A wire network of four cells at flux 1/10 per square

· 1 2
3 4 ·

Equal digits mark the unit squares of one cell, and thin wires follow the cells' outlines. With f = 1/10 flux quanta per square, bound the lowest eigenvalue λ of (−i d/ds − a)², where a is the vector potential along a wire and junctions are Kirchhoff. In a superconductor, λ sets the Little–Parks shift of Tc.

Bounds are rounded outwards (lower ones down, upper ones up). Percentages come from the printed bounds.

From the picture's lower left corner, the junctions are at A(2, 2), B(1, 1), C(2, 1), D(1, 0). A ring of length P whose flux is δ from an integer costs at least (2πδ/P)². Share out each wire's kinetic energy among rings:

cells enclosed | wires | P | flux | level | share | share×level ≥
2 | AC AC′ | 4 | 1/10 | π²/400 | 1/2 | 0.0123
3 | BD BD′ | 4 | 1/10 | π²/400 | 1/2 | 0.0123
1, 2 | AB AC′ BC | 6 | 1/5 | π²/225 | 1/2 | 0.0219
1, 4 | AB AC BD CD | 6 | 1/5 | π²/225 | 1/2 | 0.0219
3, 4 | BC BD′ CD | 6 | 1/5 | π²/225 | 1/2 | 0.0219

No wire's shares may exceed 1 in all, and each wire collects share×level from every ring through it. The phase θ is for later.

wire | cells beside it | ℓ | θ = 2πf∫x dy | share used | cost per probability
AB | 1 | 2 | −π/5 | 1 | 0.0219 + 0.0219 = 0.0438
AC | 1, 2 | 1 | −2π/5 | 1 | 0.0123 + 0.0219 = 0.0342
AC′ | 2 | 3 | −3π/5 | 1 | 0.0123 + 0.0219 = 0.0342
BC | 1, 4 | 1 | 0 | 1 | 0.0219 + 0.0219 = 0.0438
BD | 3, 4 | 1 | −π/5 | 1 | 0.0123 + 0.0219 = 0.0342
BD′ | 3 | 3 | 0 | 1 | 0.0123 + 0.0219 = 0.0342
CD | 4 | 2 | −2π/5 | 1 | 0.0219 + 0.0219 = 0.0438

The cheapest wire bounds the whole, so λ ≥ 0.0342, set by AC, AC′, BD and BD′. From above, London's trial state has constant modulus. If its phase winds (0, 0, 0, 0) times around the cells, its loop currents 2πj obey Kirchhoff's equations, with lengths as resistances and winding − flux as the source:

4j₁ − j₂ − j₄ = −1/10
−j₁ + 4j₂ = −1/10
4j₃ − j₄ = −1/10
−j₁ − j₃ + 4j₄ = −1/10

Thus j = (−5, −4, −4, −5)/110, and Σj×(right side) = 9/550. Times 4π², over the total length 13, this gives λ ≤ 0.04970. The windings (0, 0, 1, 0) give the next-lowest value, 0.6426.

Solving on each wire gives an exact count. The levels below k² number Σ⌊kℓ/π⌋ plus the negative pivots of the Hermitian matrix with diagonal Σ cot kℓ and off-diagonals −Σexp(iθ)/sin kℓ.

Here every kℓ is below π, so only the pivots count.

k | pivots, A to D | count
0.2225 | 7.79, 11.5, 4.68, 0.0011 | 0
0.2226 | 7.78, 11.5, 4.67, −0.0016 | 1

The count gives 0.049506 ≤ λ ≤ 0.049551. The rings reach 69% of that upper bound, and London's exceeds it by 0.30%.

The three methods at this and other fields:

flux f | rings' bound, best shares | λ | London's bound | windings
1/16 | 0.0138 | 0.0193 to 0.0194 | 0.0195 | (0, 0, 0, 0)
1/10 | 0.0353 | 0.049506 to 0.049551 | 0.0497 | (0, 0, 0, 0)
1/8 | 0.0553 | 0.0772 to 0.0773 | 0.0777 | (0, 0, 0, 0)
3/16 | 0.120 | 0.172 to 0.173 | 0.175 | (0, 0, 0, 0)
1/4 | 0.214 | 0.302 to 0.303 | 0.311 | (0, 0, 0, 0)
3/8 | 0.222 | 0.425 to 0.426 | 0.536 | (0, 0, 0, 1)
1/2 | 0.308 | 0.483 to 0.484 | 0.560 | (0, 1, 0, 1)